Blume–Emery–Griffiths model on the pyrochlore lattice, with J₁, J₃, K₁, h and D

The infinite pyrochlore lattice has sites (0,0,0), (1,1,0), (1,0,1), (0,1,1), repeated with periods (2,2,0), (2,0,2) and (0,2,2), with metric R² = x² + y² + z². Each site has a spin S = 0 or ±1, and H = Σ J SᵢSⱼ + Σ K Sᵢ²Sⱼ² + Σ D Sᵢ² − Σ h Sᵢ, counting each pair once, with couplings labelled by symmetry class.

class | R² | example | pairs per site
1 | 2 | (0,0,0) to (1,1,0) | 3
3 | 8 | (0,0,0) to (−2,2,0), no site at its midpoint | 3

Bound the ground-state energy per site, E₀, for (J₁, J₃, K₁, h, D) = (4, 1, 1, 9, 5), (6, −1, 1, 15, 1) and (5, 1, 3, 2, −1).

With spatial averages M = ⟨S⟩, Q = ⟨S²⟩, C = ⟨SᵢSⱼ⟩ and X = ⟨Sᵢ²Sⱼ²⟩, the energy per site is E = 3J₁C₁ + 3J₃C₃ + 3K₁X₁ − hM + DQ. An inequality that holds in every state of a small cluster can be averaged over all the cluster's symmetry images. That makes it a linear constraint on these moments in any configuration, periodic or not. Below, a, b, c, … are the values on a cluster's sites, in order, and brackets give the classes of their pairs. Each step adds a constraint that the last optimum violates, and minimizes E again. The steps were picked from a wider search, with the final certificate known.

For (4, 1, 1, 9, 5), E = −9M + 5Q + 12C₁ + 3C₃ + 3X₁. Term by term, E ≥ −24 at the moments (M, Q, C₁, C₃, X₁) = (1, 0, −1, −1, 0).
On the site a (0,0,0), the integer N = a has ⟨N⟩ = M and ⟨N²⟩ = Q, so N(N−1) ≥ 0 gives L₁ = −M + Q ≥ 0. It was −1 at the last optimum; now linear programming gives E ≥ −19 at (1, 1, −1, −1, 0).
On (0,0,0), (1,1,0) [in class 1], (a+b)(a+b−1) ≥ 0 gives L₂ = −M + Q + C₁ ≥ 0. It was −1; now E ≥ −10 at (0, 1, −1, −1, 0).
On the sites of L₂, ab + a²b² ≥ 0 in all 3² states, so L₃ = C₁ + X₁ ≥ 0. It was −1; now E ≥ −7 at (1, 1, 0, −1, 0).
On the sites of L₂, −a² − b² + a²b² ≥ −1 in all 3² states, so L₄ = 1 − 2Q + X₁ ≥ 0. It was −1, but (0, 1, −1, −1, 1) still reaches −7.
On the equilateral triangle a (0,0,0), b (1,1,0), c (1,0,1) [all pairs in class 1], (a+b+c)(a+b+c−1) ≥ 0 gives L₅ = −M + Q + 2C₁ ≥ 0. It was −1; now E ≥ −5 at (1/2, 1/2, 0, −1, 0).
On (0,0,0), (−2,2,0), (−2,0,2) [all pairs in class 3], (a+b+c)(a+b+c−1) ≥ 0 gives L₆ = −M + Q + 2C₃ ≥ 0. It was −2; now E ≥ −2 at (1/2, 1/2, 0, 0, 0).
On the sites of L₅, (a+b+c−1)(a+b+c−2) ≥ 0 gives L₇ = 2 − 9M + 3Q + 6C₁ ≥ 0. It was −1; now E ≥ −14/9 at (1/3, 5/9, −1/9, −1/9, 1/9).
On the regular tetrahedron a (0,0,0), b (1,1,0), c (1,0,1), d (0,1,1) [all pairs in class 1], N = a+b+c+d has ⟨N⟩ = 4M and ⟨N²⟩ = 4Q + 12C₁, so (N−1)(N−2) ≥ 0 gives L₈ = 1 − 6M + 2Q + 6C₁ ≥ 0. It was −5/9; now E ≥ −1 at (1/4, 1/4, 0, 0, 0).
The certificate is E + 1 = 3L₃ + (3/2)L₅ + (3/2)L₆ + L₈, in which no term is negative. From above, a search of periodic cells suggests S = +1 at (0,0,0), (3,2,1), (1,3,2), (2,1,3); otherwise S = 0, with periods (4,0,0), (0,4,0), (0,0,4) (16-site cell). Per cell SᵢSⱼ sums to 0 over 48 and 0 over 48 pairs, which matches the optimum, so E₀ = −1.
Relative to the ordering energy (a uniformly random configuration’s energy minus this one’s), 14/3 + 1 = 17/3, the gap went 406%, 318%, 159%, 106%, 106%, 71%, 18%, 9.8%, 0, and dropping one constraint reopens it to 8.8% (L₃), 26% (L₅), 53% (L₆) or 9.8% (L₈). For general couplings the multipliers are (6K₁ + h + 3D − 6J₁ − 6J₃)/4 on L₁, 3K₁ on L₃, (6J₁ − 6K₁ − 3h + 3D)/4 on L₅, 3J₃/2 on L₆ and (h − D)/4 on L₈. Varying J₃ alone, the proof holds for 0 ≤ J₃ ≤ 1. Below 0 the structure is beaten by S = +1 where x − y − z ≡ 2 mod 4; otherwise S = 0 (4-site cell), with moments (1/4, 1/4, 0, 1/4, 0).

For (6, −1, 1, 15, 1), E = −15M + Q + 18C₁ − 3C₃ + 3X₁. With L₁ to L₈, E ≥ −8 at (1/8, 5/8, −1/4, 1, 1/4).
On (0,0,0), (1,1,0), (1,0,1), add these lines, whose means follow the arrows:
  −(a + b + c) → −3M
  −(a² + b² + c²) → −3Q
  ab + ac + bc → 3C₁
  a²b² + a²c² + b²c² → 3X₁
Over 3³ states the least sum is −2, so L₉ = 2 − 3M − 3Q + 3C₁ + 3X₁ ≥ 0. It was −1/4, but (1/12, 3/4, −1/3, 1, 1/2) still reaches −8.
On (0,0,0), (−2,2,0) [in class 3], (a−b)(a−b−1) ≥ 0 gives L₁₀ = Q − C₃ ≥ 0. It was −1/4, but (0, 1, −1/2, 1, 1) still reaches −8.
On the regular tetrahedron a (0,0,0), b (1,1,0), c (1,0,1), d (0,1,1), add:
  −3(a + b + c + d) → −12M
  3(a² + b² + c² + d²) → 12Q
  3(ab + ac + ad + bc + bd + cd) → 18C₁
  −(a²b² + a²c² + a²d² + b²c² + b²d² + c²d²) → −6X₁
Over 3⁴ states the least sum is 0, so L₁₁ = −2M + 2Q + 3C₁ − X₁ ≥ 0. It was −1/2; now E ≥ −27/4 at (1/4, 3/4, −1/6, 3/4, 1/2).
The certificate is E + 27/4 = (9/2)L₄ + (5/4)L₈ + (1/2)L₉ + 3L₁₀ + 3L₁₁. Take S = −1 at (1,0,1); S = 0 at (0,1,1); otherwise S = +1, with periods (2,2,0), (2,0,2), (0,2,2) (4-site cell). Per cell SᵢSⱼ sums to −2 over 12 and 9 over 12 pairs, which matches the optimum, so E₀ = −27/4.
Relative to the ordering energy, 2 + 27/4 = 35/4, the gap went 14%, 14%, 14%, 0, and dropping one constraint reopens it to 8.6% (L₄), 4.8% (L₈), 1.4% (L₉), 8.6% (L₁₀) or 14% (L₁₁). For general couplings the multipliers are (h − 9J₃ − 12K₁ − 3D)/2 on L₄, (3h − 6J₁ − 3J₃ − 6K₁ − D)/4 on L₈, (2J₁ + 3J₃ + 6K₁ − h + D)/2 on L₉, −3J₃ on L₁₀ and 3J₁ − h on L₁₁. Varying h alone, the proof holds for 40/3 ≤ h ≤ 16. Above 16 the structure is beaten by S = −1 where x + y − z ≡ 2 mod 4; otherwise S = +1 (4-site cell), with moments (1/2, 1, 0, 1, 1).

For (5, 1, 3, 2, −1), E = −2M − Q + 15C₁ + 3C₃ + 9X₁. With L₁ to L₁₁, E ≥ −8 at (−1, 1, −1, −1, 1).
On the sites of L₈, N = a+b+c+d has ⟨N⟩ = 4M and ⟨N²⟩ = 4Q + 12C₁, so N(N−1) ≥ 0 gives L₁₂ = −M + Q + 3C₁ ≥ 0. It was −1; now E ≥ −51/10 at (−1, 4/5, −3/5, −9/10, 3/5).
On the sites of L₈, N = a+b+c+d has ⟨N⟩ = 4M and ⟨N²⟩ = 4Q + 12C₁, so N(N+1) ≥ 0 gives L₁₃ = M + Q + 3C₁ ≥ 0. It was −2; now E ≥ −27/10 at (0, 3/5, −1/5, −3/10, 1/5).
On the sites of L₅, −a² − b² − c² + a²b² + a²c² + b²c² ≥ −1 in all 3³ states, so L₁₄ = 1 − 3Q + 3X₁ ≥ 0. It was −1/5; now E ≥ −9/4 at (0, 1/2, −1/6, −1/4, 1/6).
On a (3,0,−1), b (3,−1,0), c (4,0,0), d (1,1,0), e (2,2,0), f (1,0,1), g (3,2,1), k (2,0,2), l (3,1,2), add:
  −2(a² + b² + c²) → −6Q
  ab + ac + bc + de + df + eg + fk + gl + kl → 9C₁
  6(dl + ek + fg) + 4(af + ag + bd + bl + ce + ck) → 42C₃
  3(a²b² + a²c² + b²c² + d²e² + d²f² + e²g² + f²k² + g²l² + k²l²) → 27X₁
Over 3⁹ states the least sum is −10, so L₁₅ = 10 − 6Q + 9C₁ + 42C₃ + 27X₁ ≥ 0. It was −1/2; now E ≥ −31/14 at (0, 1/2, −1/6, −5/21, 1/6).
The certificate is E + 31/14 = (18/7)L₃ + (83/28)L₁₂ + (27/28)L₁₃ + (3/2)L₁₄ + (1/14)L₁₅. Take S = −1 at (0,0,0), (3,3,0), (5,0,1), (3,1,2), (1,2,3), (0,1,5); S = +1 at (2,2,0), (1,0,1), (4,1,1), (1,3,2), (3,0,3), (1,1,4); otherwise S = 0, with periods (4,2,−2), (4,−2,2), (2,4,2) (24-site cell). Per cell SᵢSⱼ sums to −12 over 72 and −14 over 72 pairs, and the moments are (0, 1/2, −1/6, −7/36, 1/6), so −31/14 ≤ E₀ ≤ −25/12. The gap, (1/14)·(11/6) = 11/84, comes from L₁₅ = 11/6. The search did not close it.
Relative to the ordering energy, 10/3 + 25/12 = 65/12, the gap went 109%, 56%, 11%, 3.1%, 2.4%, and dropping one constraint widens it to 7.7% (L₃), 13% (L₁₂), 27% (L₁₃), 8.0% (L₁₄) or 3.1% (L₁₅). The simpler choice of S = −1 where x + z ≡ 0 mod 4; S = +1 for 2; otherwise S = 0 (8-site cell) has moments (0, 1/2, −1/6, −1/6, 1/6), so the certificate's nonzero term is L₁₅ = 3, and it lies (1/14)·3 = 3/14 above the lower bound.

The searches whose results were kept took 0.8 s.